A particle in a wavy disc with the harmonics 2, 3 and 4

A hard wall follows (1.5ρ cos t, ρ sin t), with ρ = 1 + 0.1 cos 2t + 0.05 cos 3t − 0.05 cos 4t. Bound the lowest eigenvalue λ of the continuum −∇² inside.

Bounds, including those on the sums u and v, are rounded outwards (lower ones down, upper ones up). Percentages come from the printed bounds.

The area is 1.51125π, so Faber–Krahn gives λ ≥ 3.826. In polar coordinates, these two sums solve −∇²ψ = k²ψ exactly, for k = 2.1 and 2.19:

u = J₀(2.1r) − 0.09 J₁(2.1r) cos θ + 0.96 J₂(2.1r) cos 2θ + 0.22 J₃(2.1r) cos 3θ − 0.65 J₄(2.1r) cos 4θ
v = J₀(2.19r) − 0.1 J₁(2.19r) cos θ + 0.95 J₂(2.19r) cos 2θ + 0.17 J₃(2.19r) cos 3θ − 0.49 J₄(2.19r) cos 4θ

Along the part of the wall that symmetry doesn't repeat, with each term rounded to four decimals and left out if that gives zero:

t | r, θ | u on the wall | v on the wall
0° | 1.650, 0.0° | −0.3751 − 0.0137 + 0.4443 + 0.0841 − 0.1294 = 0.0102 | −0.3930 − 0.0090 + 0.4206 + 0.0680 − 0.1087 = −0.0221
15° | 1.615, 10.1° | −0.3626 − 0.0162 + 0.4239 + 0.0706 − 0.0928 = 0.0229 | −0.3848 − 0.0120 + 0.4046 + 0.0574 − 0.0782 = −0.0130
30° | 1.496, 21.1° | −0.3044 − 0.0239 + 0.3457 + 0.0331 − 0.0099 = 0.0406 | −0.3391 − 0.0215 + 0.3380 + 0.0273 − 0.0085 = −0.0038
45° | 1.293, 33.7° | −0.1496 − 0.0327 + 0.1739 − 0.0109 + 0.0443 = 0.0250 | −0.1982 − 0.0332 + 0.1753 − 0.0091 + 0.0382 = −0.0270
60° | 1.060, 49.1° | 0.0963 − 0.0325 − 0.0549 − 0.0309 + 0.0309 = 0.0089 | 0.0444 − 0.0351 − 0.0567 − 0.0263 + 0.0270 = −0.0467
75° | 0.888, 68.1° | 0.3022 − 0.0195 − 0.2229 − 0.0217 − 0.0007 = 0.0374 | 0.2558 − 0.0216 − 0.2334 − 0.0186 − 0.0006 = −0.0184
90° | 0.850, 90.0° | 0.3487 − 0.2904 − 0.0146 = 0.0437 | 0.3042 − 0.3048 − 0.0129 = −0.0135
105° | 0.962, 111.9° | 0.2127 + 0.0193 − 0.2475 + 0.0265 − 0.0010 = 0.0100 | 0.1632 + 0.0212 − 0.2578 + 0.0227 − 0.0008 = −0.0515
120° | 1.174, 130.9° | −0.0313 + 0.0298 − 0.0605 + 0.0389 + 0.0439 = 0.0208 | −0.0834 + 0.0313 − 0.0618 + 0.0329 + 0.0381 = −0.0429
135° | 1.384, 146.3° | −0.2264 + 0.0280 + 0.1785 + 0.0123 + 0.0548 = 0.0472 | −0.2701 + 0.0273 + 0.1777 + 0.0103 + 0.0469 = −0.0079
150° | 1.496, 158.9° | −0.3044 + 0.0239 + 0.3457 − 0.0331 − 0.0099 = 0.0222 | −0.3391 + 0.0215 + 0.3380 − 0.0273 − 0.0085 = −0.0154
165° | 1.510, 169.9° | −0.3127 + 0.0241 + 0.4364 − 0.0642 − 0.0770 = 0.0066 | −0.3460 + 0.0214 + 0.4256 − 0.0528 − 0.0654 = −0.0172
180° | 1.500, 180.0° | −0.3066 + 0.0253 + 0.4658 − 0.0737 − 0.0992 = 0.0116 | −0.3409 + 0.0227 + 0.4551 − 0.0606 − 0.0843 = −0.0080

A fine grid with a bound on the second derivative proves u ≥ 0.0058 and v ≤ −0.0034 on the whole wall. As v(0) = 1, a nodal domain of v lies inside, so λ ≤ 2.19² = 4.7961. If u were negative somewhere inside, that nodal domain would have the level 2.1², and so by Faber–Krahn an area of at least 1.311π. For r ≤ 0.45, |Jₘ(x)| ≤ (x/2)ᵐ/m! gives u ≥ J₀(0.945) − 0.155 > 0. The remaining area 1.30875π is too small. So u is positive, and by Barta λ ≥ 2.1² = 4.41. Linear programs for the coefficients, which must leave a margin for the gaps in the grid, give:

highest order | lower | upper | gap/upper | time
0 | 2.12 | 8.10 | 74% | 0.2 s
1 | 2.31 | 8.01 | 71% | 0.3 s
2 | 4.15 | 5.27 | 21% | 0.4 s
4 | 4.46 | 4.75 | 6.1% | 0.6 s
7 | 4.53 | 4.67 | 3.0% | 0.9 s
11 | 4.579 | 4.612 | 0.72% | 1.3 s
17 | 4.589 | 4.602 | 0.28% | 1.8 s

The best lower bound, 4.589, beats Faber–Krahn by 20%.